A moment hierarchy for spins 1/2 and 3/2 on a pentakis dodecahedron

Sites 1, 3, 6, 8, 11, 15, 18, 21, 23, 26, 28, 31 have spin s = 1/2; sites 2, 4, 5, 7, 9, 10, 12, 13, 14, 16, 17, 19, 20, 22, 24, 25, 27, 29, 30, 32 have spin s = 3/2. H = Σ J Sᵢ·Sⱼ over 90 bonds:
J = 2 on the path 5–6–…–9, the path 20–21–…–24, the path 25–26–…–29, 1–2, 1–4, 1–5, 1–16, 1–17, 2–3, 2–15, 3–4, 3–7, 3–9, 3–10, 4–6, 5–18, 6–19, 6–20, 8–12, 8–20, 8–22, 9–11, 10–11, 10–15, 11–12, 11–13, 11–14, 12–23, 13–23, 13–31, 14–15, 14–31, 15–16, 15–29, 16–28, 17–18, 17–28, 18–19, 18–25, 18–27, 19–21, 21–24, 21–25, 23–32, 24–26, 26–30, 26–32, 28–30, 29–31, 30–31, 31–32
J = 1 on 2–4, 2–10, 2–16, 4–5, 4–7, 5–17, 5–19, 7–9, 7–20, 9–10, 9–12, 10–14, 12–13, 12–22, 13–14, 13–32, 14–29, 16–17, 16–29, 17–27, 19–20, 19–25, 20–22, 22–24, 24–25, 24–32, 25–27, 27–30, 29–30, 30–32
It has 4.5×10¹⁵ states and 120 site symmetries. Enclose its ground-state energy E₀.

Bounds are rounded outwards (lower ones down, upper ones up). Gaps and percentages come from the printed bounds.

Luttinger–Tisza. As a matrix, J + diag(μ) ⪰ 0 for μ = 11.06 on {1,3,6,8,11,15,18,21,23,26,28,31} and 2.43 on {2,4,5,7,9,10,12,13,14,16,17,19,20,22,24,25,27,29,30,32}. Then H + ½Σ μSᵢ² is a sum of squares, and E₀ ≥ −½Σ μ s(s+1) = −½(12×11.06×0.75 + 20×2.43×3.75) ≥ −140.895. With s² instead, unentangled states have ⟨H⟩ ≥ −71.265.

Or split H into solvable pieces and their symmetry images, and add up the minima. S(A) sums the spins on the sites A:
  S₁·S(2,4,5,16,17) ≥ −(1/2)×(15/2 + 1) = −4.25 [12 images]
  0.25 S(1,2,4)² ≥ 0.25×(1/2)×(3/2) = 0.1875 [60 images]
Pairs in several pieces get their full J: 1 + 2×0.5 = 2 on 1–2; 2×0.5 = 1 on 2–4 (and pairs equivalent by symmetry). Subtract the squares' s(s+1) terms, 15×0.75 + 30×3.75 = 123.75. So E₀ ≥ −12×4.25 + 60×0.1875 − 123.75 = −163.5.

Matrix-product states of spin 0 keeping 10, 30, 100 and 300 multiplets (150 s) certify E₀ ≤ −82.056, −84.413, −85.999 and −87.076. From below, minimize ⟨H⟩ over moments that obey ⟨O†O⟩ ≥ 0 for O in a growing span of operators, and two commutator conditions that any ground state meets. Quadratics are Sᵢ·Sⱼ, Sᵢ×Sⱼ and the symmetric traceless tensors SᵢᵃSⱼᵇ (also with i = j). Gaps are relative to the best trial energy, −87.076:
  the identity and the 32 spins, which is Luttinger–Tisza with the best μ (12 moments, <0.1 s): E₀ ≥ −140.766, gap 62%
  + quadratics on the 90 bonds (158 moments, 0.3 s): E₀ ≥ −98.902, gap 14%
  + quadratics on 240 pairs within distance 2 (683 moments, 2 s): E₀ ≥ −96.302, gap 11%
  + quadratics on all 496 pairs (1151 moments, 13 s): E₀ ≥ −95.393, gap 9.6%
  + ⟨[H, Sᵢ·Sⱼ×Sₖ]⟩ = 0 (1151 moments, 9 s): E₀ ≥ −95.392, gap 9.6%
  + ⟨[O†, [H, O]]⟩ ≥ 0 (1151 moments, 28 s): E₀ ≥ −94.781, gap 8.8%
So −2.9620 ≤ E₀/32 ≤ −2.7211. Entanglement gains at least −71.265 + 87.076 = 15.811, and the enclosure's width, 7.705, is 49% of that.

The quadratics gain 45.373 in reaching −95.393. That bound falls to −98.710 (7% of the gain lost) without Sᵢ·Sⱼ, falls to −107.259 (26% of the gain lost) without Sᵢ×Sⱼ and barely changes without the tensors.

Uncertified mean ⟨Sᵢ·Sⱼ⟩ in the last relaxation (trial state in brackets), for 396 of the 496 pairs:
  distance 1: −0.35 (−0.30) on 60 pairs like 1–2, −1.77 (−1.71) on 30 pairs like 2–4
  distance 2: 0.10 (0.05) on 30 pairs like 1–3, 0.18 (0.23) on 60 pairs like 1–7, 0.81 (0.63) on 60 pairs like 2–5
  distance 3: 0.08 (0.01) on 30 pairs like 1–8, −0.32 (−0.22) on 60 pairs like 1–9
  distance 4: 0.02 (0.10) on 60 pairs like 1–12
  distance 5: −0.01 (−0.09) on 6 pairs like 1–23
The pieces' gap of 88% arises as the trial state's unrounded correlations give S₁·S(2,4,5,16,17) ≈ −1.5 against −4.25 and 0.25 S(1,2,4)² ≈ 0.91 against 0.1875.

With ⟨H⟩ at most the trial energy, quadratics and commutators certify that in any ground state ⟨Sᵢ·Sⱼ⟩, averaged over the 60 pairs like 1–2, is in [−0.53, −0.19], out of [−1.25, 0.75]. Likewise S(S+1) ≤ 124.7, so the total spin is at most 10.